A Delsarte–Yudin test of the axes through a cyclic code of length 8 and dimension 3 over GF(5) as a ground state of 1/(r² + 2) on ℝP³¹

N = 125 undirected axes in ℝ³² act as classical particles. Two at an angle θ have the distance r = sin θ. The energy E sums 1/(r² + 2) over all 7750 pairs, and E₀ is its minimum. The candidate is the axes through the sequences of length 8 over GF(5) that obey the linear recurrence with characteristic polynomial z³ + 3z² + 2z + 1, with each symbol replaced by a vertex of a regular simplex in ℝ⁴ centred at 0 and the whole vector normalized.

Bounds are rounded outwards (lower ones down, upper ones up). Unlike other decimals, differences from a bound (also as percentages) use its printed value.

Words that differ in w places have the inner product 1 − (5/32)w. The code is linear, and listing it gives each word's partners as 8 at w = 4, 64 at w = 6, 32 at w = 7, 20 at w = 8. For axes these inner products are squared.

With t = cos²θ, a pair has f(t) = 1/(3 − t). The zonal polynomials of ℝP³¹ are P₁ = (32t − 1)/31, P₂ = (408t² − 68t + 1)/341, P₃ = (3648t³ − 1368t² + 108t − 1)/2387, … Decimals are calculated from unrounded values, and then rounded.
t | partners n | f | P₁ | P₂ | P₃
1/256 | 64 | 256/767 | −7/248 | 6067/2793472 | −0.00025085
9/1024 | 32 | 1024/3063 | −23/992 | 0.0012723 | −6.4507×10⁻⁵
1/16 | 20 | 16/47 | 1/31 | −53/10912 | 83/152768
9/64 | 8 | 64/183 | 7/62 | −23/15872 | −1013/888832
So E/N = ½ Σ n f = 20.8327403. The candidate's structure factors S_k = 1 + Σ n P_k are S₁ = 0, S₂ = 1.0710, S₃ = 0.98363, so it's a 1-design. Any configuration's S_k are sums of squares, and for h = Σ c_k P_k,
2E/N = 125c₀ − h(1) + Σ n (f − h) + Σ_(k≥1) c_k S_k.
A bound needs h ≤ f and c₁, c₂, … ≥ 0.

Interpolating f at its own 1/256, 1/256, 9/1024, 9/1024, 1/16, 1/16, 9/64, 9/64 gives Newton coefficients 256/767, 65536/588289, 0.0372427861, 0.0124507388, 0.00423854938, 0.00144291043, 0.000504624412, 0.000176480669, and h = 0.336912722 + 0.114045881 P₁ + 0.0353097874 P₂ + 0.0101209593 P₃ + 0.00270981665 P₄ + 0.000676185608 P₅ + 0.000147767425 P₆ + (2.10451769×10⁻⁵) P₇. It proves E₀/N ≥ 20.80707, and misses the candidate by (c₂S₂ + c₃S₃ + c₄S₄ + c₅S₅ + c₆S₆ + c₇S₇)/2 ≈ 0.0257.

With S₁ = 0 the 124 partners have the mean t = 3/128, so Jensen's inequality suggests a tangent nearby. At t = 1/43, f = 43/128 and f′ = 1849/16384, so the tangent is h = 176601/524288 + (57319/524288) P₁. The slack f − h = (1849/16384)(t − 1/43)²/(3 − t) is nonnegative on [0, 1). Hence E₀/N ≥ (125c₀ − h(1))/2 = (125 × 176601/524288 − 3655/8192)/2, and
20.82939 ≤ E₀/N ≤ 20.83275.

These bounds differ by 0.00336, which is 6.0% of the 0.0558 saved over random positions. Of the slack, 13.5% comes from t = 1/256, 3.8% from t = 9/1024, 17.7% from t = 1/16 and 65.0% from t = 9/64. The candidate is not a ground state: numerical descent reaches a verified E/N ≤ 20.82963, which is below the candidate's E/N by 0.00311, or 93% of the gap. So 20.82939 ≤ E₀/N ≤ 20.82963.